Bounds along a uniform stretch of BeHeH⁵⁺ (line)

Two electrons move in the continuum around fixed nuclei: Be, He and H lie on a line in that order, with spacing R. In atomic units Ĥ = h₁ + h₂ + 1/r₁₂ + 12/R, with h = −∇²/2 − 4/r_Be − 2/r_He − 1/r_H, and the last term of Ĥ is the Coulomb energy among the centres. The point group is C∞v, of whose rotations about the z axis only multiples of 45° are used to sort the states. Enclose the lowest singlet and triplet at R = 0.6, 1 and 2, and the two-electron levels between those sizes.

Bounds are rounded outwards (lower ones down, upper ones up), with a²L rounded down and the tangents' coefficients up. Gaps come from the printed numbers.

Certified lower bounds on the lowest few levels of h are:

R | 1σ | 2σ | 1π | 3σ
0.6 | −12.415 | −7.047 | −4.835 | −4.173
1 | −10.566 | −6.303 | −4.141 | −3.622
2 | −9.256 | −4.574 | −3.219 | −3.209

The electrons' repulsion is positive, so filling those levels gives a lower bound, called bare. Bazley's bound restores part of the repulsion, by the Cauchy–Schwarz inequality 1/r₁₂ ≥ (Q r₁₂ Q)⁻¹ on a set Q of orbital pairs. Correlated Gaussians give the upper bound. If that lies below Bazley's bound ρ on the next level of the same symmetry (or a later one, if several are treated together), their residual, weighted by the inverse kinetic energy, gives a third lower bound (Temple and Lehmann). The lowest singlet has no node and so is totally symmetric, while for other spins the lower bounds are taken over every symmetry and Gaussians are tried in the likeliest. The leading configurations' weights are uncertified. These first tables omit the Coulomb energy among the centres, and give in brackets the gap to the upper bound as a share of the trial function's mean electron repulsion W.

R | lowest singlet found | W | bare | Bazley | ρ | best enclosure
0.6 | ¹Σ⁺ (1σ)² 98% | 2.179 | −24.830 | −22.667 (7.1%) | −17.887 | [−22.5112637, −22.5112477] (0.00073%)
1 | ¹Σ⁺ (1σ)² 97% | 2.105 | −21.132 | −19.055 (9.7%) | −15.757 | [−18.8502863, −18.8502698] (0.00078%)
2 | ¹Σ⁺ (1σ)² 98% | 2.185 | −18.512 | −16.386 (10%) | −13.264 | [−16.1653526, −16.1653336] (0.00087%)

R | lowest triplet found | W | bare | Bazley | ρ | best enclosure
0.6 | ³Σ⁺ 1σ 2σ 99% | 1.150 | −19.462 | −18.294 (1.3%) | −15.712 | [−18.278659, −18.278524] (0.012%)
1 | ³Σ⁺ 1σ 2σ 99% | 0.913 | −16.869 | −15.947 (2.4%) | −13.46 | [−15.9254818, −15.9253900] (0.010%)
2 | ³Σ⁺ 1σ 2σ 98% | 0.536 | −13.830 | −13.278 (1.4%) | −11.748 | [−13.2703558, −13.2702822] (0.014%)

R | triplet − singlet with Bazley's bounds | with the best
0.6 | [4.2172477, 4.388476] | [4.2325887, 4.2327397]
1 | [2.9032698, 3.1296100] | [2.9247880, 2.9248963]
2 | [2.8873336, 3.1157178] | [2.8949778, 2.8950704]

Scaling lengths by R turns R²Ĥ into a kinetic energy plus R times a fixed potential, so for the total energy R²E is concave. At each size a, adding the centres' unrounded energy gives totals L ≤ E ≤ U. Chords of a²L bound R²E from below, and the trial function, of kinetic energy T, gives the tangent a²T + a(U − T)R from above. U is raised by 0.0001, which covers the rounding of T for R ≥ a/2.

a | singlet [L, U] | T | a²L | tangent | halfway to the next size
0.6 | [−2.5113, −2.5111] | 13.9402 | −0.9041 | 5.0185 − 9.8707R | E(0.8) ∈ [−6.1, −4.4]
1 | [−6.8503, −6.8501] | 13.2150 | −6.8503 | 13.2150 − 20.0651R | E(1.5) ∈ [−10.6, −7.5]
2 | [−10.1654, −10.1652] | 13.6211 | −40.6616 | 54.4844 − 47.5726R | —

a | triplet [L, U] | T | a²L | tangent | halfway to the next size
0.6 | [1.7213, 1.7216] | 13.4591 | 0.6196 | 4.8453 − 7.0425R | E(0.8) ∈ [−2.6, −1.2]
1 | [−3.9255, −3.9252] | 11.5808 | −3.9255 | 11.5808 − 15.5060R | E(1.5) ∈ [−7.4, −5.2]
2 | [−7.2704, −7.2701] | 10.0936 | −29.0816 | 40.3744 − 34.7274R | —